Valence bonds for a Heisenberg magnet on a graph of five sites and five bonds

Site i has spin sᵢ and spin vector Sᵢ (ħ = 1). Enclose the lowest level E₀ of total spin 1/2, for
  (a) H = 4S₁·S₂ + 3S₂·S₃ + 2S₂·S₄ + 3S₃·S₄ + 4S₄·S₅, with all spins 1/2
  (b) H = 2S₁·S₂ + 2S₂·S₃ + S₂·S₄ + 2S₃·S₄ + 2S₄·S₅, with all spins 1/2
  (c) H = S₁·S₂ + 3S₂·S₃ + 4S₂·S₄ + 3S₃·S₄ + S₄·S₅, with all spins 1/2

Bounds, including those on percentages, are rounded outwards (lower ones down, upper ones up). Percentages come from the rounded numbers as printed.

(a) Let (i j) be the singlet ↑ᵢ↓ⱼ − ↓ᵢ↑ⱼ, and let the unpaired spin point up. A basis is a = (1 2)(3 4), b = (2 3)(4 5), c = (1 2)(4 5), d = (1 4)(2 3), e = (2 5)(3 4). The operator Tᵢⱼ = ½ − 2Sᵢ·Sⱼ is 1 minus the swap, and crossed bonds reduce by (1 3)(2 4) = (1 2)(3 4) + (1 4)(2 3) and (1 3)↑₂ = (1 2)↑₃ + (2 3)↑₁. It turns a, b, c, d, e into
  T₁₂: 2a, −c, 2c, −a, −a
  T₂₃: −d, 2b, −b, 2d, −b
  T₂₄: a + d, b + e, −a − b − d − e, a + d, b + e
  T₃₄: 2a, −e, −a, −a, 2e
  T₄₅: −c, 2b, 2c, −b, −b
Here H = 4 + K/2 with K = −4T₁₂ − 3T₂₃ − 2T₂₄ − 3T₃₄ − 4T₄₅, and
  Ka = −16a + 4c + d
  Kb = −16b + 4c + e
  Kc = 5a + 5b − 16c + 2d + 2e
  Kd = 5a + 4b − 8d
  Ke = 4a + 5b − 8e

The characteristic polynomial is x⁵ + 64x⁴ + 1550x³ + 17632x² + 93361x + 182880 = (x + 5)(x² + 24x + 127)(x² + 35x + 288). The factor x² + 35x + 288 first vanishes at −35/2 − √73/2 ≈ −21.77 and x² + 24x + 127 first vanishes at −12 − √17 ≈ −16.12. The lowest root is −35/2 − √73/2 ≈ −21.7720. Hence E₀ = −19/4 − √73/4 ≈ −6.8860. The best single pairing, (1 2)(4 5), has −6, so resonance supplies about 13% of E₀.

(b) Here H = 9/4 + K/2 with K = −2T₁₂ − 2T₂₃ − T₂₄ − 2T₃₄ − 2T₄₅, and
  Ka = −9a + 2c + d
  Kb = −9b + 2c + e
  Kc = 3a + 3b − 8c + d + e
  Kd = 3a + 2b − 5d
  Ke = 2a + 3b − 5e

The characteristic polynomial is x⁵ + 36x⁴ + 492x³ + 3168x² + 9520x + 10560 = (x + 12)(x² + 10x + 20)(x² + 14x + 44). The factor x² + 14x + 44 first vanishes at −7 − √5 ≈ −9.24 and x² + 10x + 20 first vanishes at −5 − √5 ≈ −7.24. The lowest root is −12. Hence E₀ = −15/4 = −3.75. The best single pairing, (2 3)(4 5), has −3, so resonance supplies about 20% of E₀. An eigenvector is −a − b + c.

(c) Here H = 3 + K/2 with K = −T₁₂ − 3T₂₃ − 4T₂₄ − 3T₃₄ − T₄₅, and
  Ka = −12a + c − d
  Kb = −12b + c − e
  Kc = 7a + 7b − 4c + 4d + 4e
  Kd = b − 10d
  Ke = a − 10e

The characteristic polynomial is x⁵ + 48x⁴ + 886x³ + 7720x² + 30597x + 39984 = (x² + 22x + 119)(x³ + 26x² + 195x + 336). At x = −12.92 − u, x³ + 26x² + 195x + 336 is −(u³ + 12.76u² + 23.9392u + 0.00268…), which has no zero for u ≥ 0, and at x = −12.91 it has the other sign, about 0.24. The factor x² + 22x + 119 first vanishes at −11 − √2 ≈ −12.41. So the lowest root lies between −12.92 and −12.91. Hence −3.46 ≤ E₀ ≤ −3.455. The best single pairing, (1 2)(3 4), has −3, so resonance supplies between 13% and 14% of E₀.